An electron and two charges in a hard ellipse

Let r₁ and r₂ be the distances from z = −0.25 and z = 0.25 on the axis. An electron is kept to r₁ + r₂ < 1, with ψ = 0 on the boundary and H = −½∇² − 1/r₁ − 2/r₂, in effective atomic units. Enclose E, the lowest level that is even in y, in the continuum (y, z) plane.

Bounds are rounded outwards (lower ones down, upper ones up), as are the least and greatest ratios before they are added. Gaps come from the printed numbers.

Removing the wall and merging the charges gives E ≥ −18.

With ξ, η = (r₁ ± r₂)/0.5 and ψ = f(ξ)g(η), 2r₁r₂(H − ε)ψ/ψ = α(ξ) + β(η), where
  αf = (1 − ξ²)f″ − ξf′ − (0.125εξ² + 1.5ξ)f,
  βg = (η² − 1)g″ + ηg′ + (0.125εη² − ½η)g.
For positive f and g that vanish at the wall, min α + min β ≥ 0 proves E ≥ ε, and max α + max β ≤ 0 proves E ≤ ε, since (H − ε)ψ/ψ then has one sign (Barta). Put ξ = 1 + t in f and η = 1 − 2t in g, with derivatives in t from now on. When a quotient's numerator and denominator are expanded in t^j(1 − t)^(n − j), it is a weighted mean of the ratios of their coefficients.

At ε = −4.3:
  αf = −(2t + t²)f″ − (1 + t)f′ − (0.9625 + 0.425t − 0.5375t²)f, and a finite α needs f″(1) = −(2/3)f′(1),
  f = (1 − t)(121 − 47t + 11t² − t³) = 121 − 168t + 58t² − 12t³ + t⁴,
  α = (51.5375 − 18.1875t + 10.425t² − 12.975t³ + 6.3375t⁴ − 0.5375t⁵)/(121 − 47t + 11t² − t³),
  with ratios 51.5375/121 ≈ 0.42593, 239.5/558 ≈ 0.42921, 453.05/1033 ≈ 0.43858, 424.55/960 ≈ 0.44224, 196.6/448 ≈ 0.43884, 36.6/84 ≈ 0.43571.
  βg = −(t − t²)g″ − (0.5 − t)g′ − (1.0375 − 3.15t + 2.15t²)g,
  g = 31 − 38t + 26t² − 10t³ + 2t⁴,
  β = (−13.1625 + 21.075t − 34.325t² + 55.975t³ − 57.475t⁴ + 27.8t⁵ − 4.3t⁶)/(31 − 38t + 26t² − 10t³ + 2t⁴),
  with ratios −13.1625/31 ≈ −0.42460, −57.9/148 ≈ −0.39122, −126.3875/301 ≈ −0.41989, −133.825/334 ≈ −0.40067, −82.1875/213 ≈ −0.38586, −30.125/74 ≈ −0.40709, −4.4125/11 ≈ −0.40114.
Since 0.4259 − 0.4246 > 0, E ≥ −4.3.

At ε = −4:
  αf = −(2t + t²)f″ − (1 + t)f′ − (1 + ½t − ½t²)f,
  f = (1 − t)(254 − 97t + 22t² − 2t³) = 254 − 351t + 119t² − 24t³ + 2t⁴,
  α = (97 − 42t + 25.5t² − 25.5t³ + 12t⁴ − t⁵)/(254 − 97t + 22t² − 2t³),
  with ratios 97/254 ≈ 0.3819, 443/1173 ≈ 0.3777, 827.5/2174 ≈ 0.3806, 769/2022 ≈ 0.3803, 354.5/944 ≈ 0.3755, 66/177 ≈ 0.3729.
  βg = −(t − t²)g″ − (0.5 − t)g′ − (1 − 3t + 2t²)g,
  g = 26 − 32t + 22t² − 9t³ + 2t⁴,
  β = (−10 + 12t − 14.5t² + 30t³ − 41t⁴ + 24t⁵ − 4t⁶)/(26 − 32t + 22t² − 9t³ + 2t⁴),
  with ratios −10/26 ≈ −0.3846, −48/124 ≈ −0.3871, −104.5/252 ≈ −0.4147, −108/279 ≈ −0.3871, −68/177 ≈ −0.3842, −26/61 ≈ −0.4262, −3.5/9 ≈ −0.3889.
Since 0.382 − 0.384 < 0, E ≤ −4.

Polynomials fitted to flatten α and β do better, and are checked exactly. Numerical solutions guide the fits and each ε. The ranges are taken at ε ≈ E, and gaps are relative to the free level's binding 8 for charge 2. Degree 2 gave no enclosure.
degree | range of α | range of β | lower | upper | relative gap | seconds
3 | 0.099 | 0.032 | −5.3 | −3.3 | 0.25 | 0.2
4 | 0.0011 | 0.0033 | −4.138 | −4.086 | 0.0065 | 0.1
6 | 1.2e-4 | 1.9e-5 | −4.1127 | −4.1109 | 2.3e-4 | 0.1
8 | 1.4e-6 | 5.3e-8 | −4.111813 | −4.111795 | 2.3e-6 | 0.2
11 | 1.5e-9 | 3.2e-12 | −4.111803732 | −4.111803714 | 2.3e-9 | 0.2
α and β approach the separation constants 0.3986 and −0.3986 (uncertified).

Scaling the wall and both foci together:
focus's z | lower | upper
0.175 | 3.9668 | 3.9669
0.225 | −2.4534 | −2.4533
0.25 | −4.1119 | −4.1118
0.35 | −7.1050 | −7.1049